Testing a local energy checked on a grid for a quartic potential on the line

(a) A particle on the line has H = −d²/dx² + V with V = 2x⁴ − |x|³/4 + |x|/2 (ħ²/2m = 1). E₀ is its lowest energy. The ground state has no node, so work among even states. By symmetry all formulas are written for x > 0. Let C be the least value of Hξ/ξ at x = 1, 2 and 3, where ξ > 0 has −ξ′/ξ = 2x² − 7x/4. Prove or refute the claim E₀ ≥ C.
(b) As in (a), with V = 2x⁴ − |x|³/4 + 2|x| and −ξ′/ξ = x/2.
(c) As in (a), with V = 2x⁴ − |x|³/4 + 4|x| and −ξ′/ξ = 2x² − 5x/3.

Bounds are rounded outwards (lower ones down, upper ones up), and in the proof C is rounded towards E₀. Gaps and percentages come from the rounded numbers as printed.

(a) The local energy is 2x⁴ − x³/4 + x/2 + (4x − 7/4) − (4x⁴ − 7x³ + 49x²/16) = −2x⁴ + 27x³/4 − 49x²/16 + 9x/2 − 7/4, with the values
  x = 1: −2 + 27/4 − 49/16 + 9/2 − 7/4 = 71/16
  x = 2: −32 + 54 − 49/4 + 9 − 7/4 = 17
  x = 3: −162 + 729/4 − 441/16 + 27/2 − 7/4 = 71/16
so C = 71/16 > 4.437. But as x → 0 it tends to −7/4, which is lower, so Barta's inequality with ξ does not give C.

The state ψ = e^(−a²x²/2) has ⟨xⁿ⁺²⟩/⟨xⁿ⟩ = (n + 1)/(2a²) and ⟨x⟩ = 1/(√π·a), and kinetic energy a²/2. So ⟨H⟩ = a²/2 + 3/(2a⁴) − 1/(4√π·a³) + 1/(2√π·a), which has a minimum near a = 1.35, and a = 4/3 gives E₀ ≤ 8/9 + 243/512 − 27/(256√π) + 3/(8√π) < 1.516. That is less than C, so the claim is false.

A valid lower bound. For real W(x), integrating ‖ψ′ + Wψ‖² by parts gives H = A†A + U, with A = d/dx + W and U = V + W′ − W² (W(0) = 0 leaves no boundary term). As A†A ≥ 0, E₀ ≥ inf U, and a number lies under U if the difference can be written with no negative term. With W = bx² + ax, U = (2 − b²)x⁴ − (2ab + 1/4)x³ − a²x² + (2b + 1/2)x + a, and inf U is largest near a = 1.33 and b = 0.335. For W = x²/3 + 4x/3,
  W′ = 2x/3 + 4/3 and W² = x⁴/9 + 8x³/9 + 16x²/9
  U = 17x⁴/9 − 41x³/36 − 16x²/9 + 7x/6 + 4/3
  U − 824/625 = (x − 4/5)²(17x²/9 + 301x/160 + 7/300) + x³/480 ≥ 0
so E₀ ≥ 824/625 > 1.318.

So 1.318 ≤ E₀ ≤ 1.516, a gap of 13% of the zero-point energy. Numerically (uncertified) E₀ ≈ 1.4937. On the same scale the lower bound misses it by 12%, and the upper by 1.5%. C = 4.4375 lies above the numerical E₀ by 197% of that scale.

(b) The local energy is 2x⁴ − x³/4 + 2x + 1/2 − x²/4, with the values
  x = 1: 2 − 1/4 − 1/4 + 2 + 1/2 = 4
  x = 2: 32 − 2 − 1 + 4 + 1/2 = 67/2
  x = 3: 162 − 27/4 − 9/4 + 6 + 1/2 = 319/2
so C = 4. But as x → 0 it tends to 1/2, which is lower, so Barta's inequality with ξ does not give C.

The state ψ = e^(−a²x²/2) has ⟨xⁿ⁺²⟩/⟨xⁿ⟩ = (n + 1)/(2a²) and ⟨x⟩ = 1/(√π·a), and kinetic energy a²/2. So ⟨H⟩ = a²/2 + 3/(2a⁴) − 1/(4√π·a³) + 2/(√π·a), which has a minimum near a = 1.43, and a = 3/2 gives E₀ ≤ 9/8 + 8/27 − 2/(27√π) + 4/(3√π) < 2.132. That is less than C, so the claim is false.

A valid lower bound. With W = ax, U = 2x⁴ − x³/4 − a²x² + 2x + a, and inf U is largest near a = 1.89. For W = 15x/8,
  W′ = 15/8 and W² = 225x²/64
  U = 2x⁴ − x³/4 − 225x²/64 + 2x + 15/8
  U − 15/8 = 2x⁴ − x³/4 − 225x²/64 + 2x = 2x²(x − 3/4)² + (11/4)x(x − 27/32)² + 173x/4096 ≥ 0
so E₀ ≥ 15/8 = 1.875.

So 1.875 ≤ E₀ ≤ 2.132, a gap of 12% of the zero-point energy. Numerically (uncertified) E₀ ≈ 2.1148. On the same scale the lower bound misses it by 11%, and the upper by 0.81%. C = 4 lies above the numerical E₀ by 89% of that scale.

(c) The local energy is 2x⁴ − x³/4 + 4x + (4x − 5/3) − (4x⁴ − 20x³/3 + 25x²/9) = −2x⁴ + 77x³/12 − 25x²/9 + 8x − 5/3, with the values
  x = 1: −2 + 77/12 − 25/9 + 8 − 5/3 = 287/36
  x = 2: −32 + 154/3 − 100/9 + 16 − 5/3 = 203/9
  x = 3: −162 + 693/4 − 25 + 24 − 5/3 = 103/12
so C = 287/36 > 7.9722. But as x → 0 it tends to −5/3, which is lower, so Barta's inequality with ξ does not give C.

The state ψ = e^(−a²x²/2) has ⟨xⁿ⁺²⟩/⟨xⁿ⟩ = (n + 1)/(2a²) and ⟨x⟩ = 1/(√π·a), and kinetic energy a²/2. So ⟨H⟩ = a²/2 + 3/(2a⁴) − 1/(4√π·a³) + 4/(√π·a), which has a minimum near a = 1.55, and a = 3/2 gives E₀ ≤ 9/8 + 8/27 − 2/(27√π) + 8/(3√π) < 2.8841. That is less than C, so the claim is false.

A valid lower bound. With W = bx² + ax, U = (2 − b²)x⁴ − (2ab + 1/4)x³ − a²x² + (2b + 4)x + a, and inf U is largest near a = 2.62 and b = −0.707. For W = 13x/5 − 3x²/5,
  W′ = 13/5 − 6x/5 and W² = 9x⁴/25 − 78x³/25 + 169x²/25
  U = 41x⁴/25 + 287x³/100 − 169x²/25 + 14x/5 + 13/5
  U − 13/5 = 41x⁴/25 + 287x³/100 − 169x²/25 + 14x/5 = x(x − 2/3)²(41x/25 + 317/300) + 4x(x − 19/25)² + 337x/16875 ≥ 0
so E₀ ≥ 13/5 = 2.6.

So 2.6000 ≤ E₀ ≤ 2.8841, a gap of 9.9% of the zero-point energy. Numerically (uncertified) E₀ ≈ 2.87729. On the same scale the lower bound misses it by 9.6%, and the upper by 0.24%. C ≈ 7.97222 lies above the numerical E₀ by 177% of that scale.